Delsarte–Yudin bounds for 7 axes on ℝP³ with the double-Gaussian potential exp(−2.5r²) − 0.25 exp(−0.625r²)

N = 7 undirected axes in ℝ⁴ act as classical particles. Two at an angle θ have the distance r = sin θ. (As unit quaternions they are orientations of a rigid body, and θ is half the rotation angle.) The energy E sums exp(−2.5r²) − 0.25 exp(−0.625r²) over all 21 pairs, and E₀ is its minimum. Particles may coincide.

Bounds are rounded outwards (lower ones down, upper ones up). Gaps and the slack on the trial come from the printed bounds.

Write exp(−2.5r²) − 0.25 exp(−0.625r²) as f(t), with t = cos²θ. The zonal polynomials of ℝP³ are P₁ = (4t − 1)/3, P₂ = (16t² − 12t + 1)/5, P₃ = (64t³ − 80t² + 24t − 1)/7, P₄ = (256t⁴ − 448t³ + 240t² − 40t + 1)/9, P₅ = (1024t⁵ − 2304t⁴ + 1792t³ − 560t² + 60t − 1)/11, … By the addition theorem, each structure factor S_k = 1 + (2/7) Σ_pairs P_k(t) is a sum of squares. For h = Σ c_k P_k,
E = 24.5 c₀ − 3.5 h(1) + Σ_pairs (f − h) + 3.5 Σ_(k≥1) c_k S_k,
so E₀ ≥ 24.5 c₀ − 3.5 h(1) if h ≤ f and c₁, c₂, … ≥ 0. Numerically f = 0.0350 + 0.378 P₁ + 0.243 P₂ + 0.0753 P₃ + 0.0155 P₄ + 0.00239 P₅ + 0.000297 P₆ + (3.08×10⁻⁵) P₇ + (2.73×10⁻⁶) P₈ + … No coefficient with 1 ≤ k ≤ 20 is below −10⁻⁵.

Linear programs find h, and interval arithmetic proves h ≤ f. The dual optimum (uncertified) gives a particle w partners at each contact point t, and its first negative S_k shows the least degree worth trying next.
degree | t (w) with w ≥ 0.01 | f(t) | lower bound | next S_k ≤ −0.002 (k ≤ 20) | seconds
1 | 0.125 (6) | −0.032 | −0.6824 | – | 0.04

The best of 300 descents has, numerically, 2 kinds of site (4 + 3). Its pairs lie at t = 0 (×3), 0.100 (×6), 0.171 (×12), where f = −0.05173, −0.03698, −0.02309 (at the unrounded t). Its S_k start 0.010, 0.76, 1.6, 0.58, 1.1, 1.2, 0.68, 1.3. Its verified energy gives −0.6824 ≤ E₀ ≤ −0.6540. Random positions average 0.735, so the correlation energy (the amount that the upper bound saves) is 1.389. Relative to the correlation energy, the gap is 2.0% at degree 1.

A short certificate is exactly
h = −0.0087 + 0.143 P₁,
with h ≤ f proved on 9 subintervals. It has h(1) = 0.1343 against f(1) = 0.75, so E₀ ≥ −0.6832. Its slack on the trial is 0.0292. From unrounded values, S₁ supplies 17.6% of that. The table shares out the rest, assigning the trial's pairs to the nearest local minimum of f − h.
t | P₁ | f | h | pairs | share of slack
0.126 | −0.165 | −0.0323 | −0.0323 | 21 | 82.4%

The same h gives E₀ ≥ −0.00435N² − 0.06715N for every N.
N | lower | upper
5 | −0.4445 | −0.4317
6 | −0.5595 | −0.5424
7 | −0.6832 | −0.6540
8 | −0.8156 | −0.7694
9 | −0.9567 | −0.8897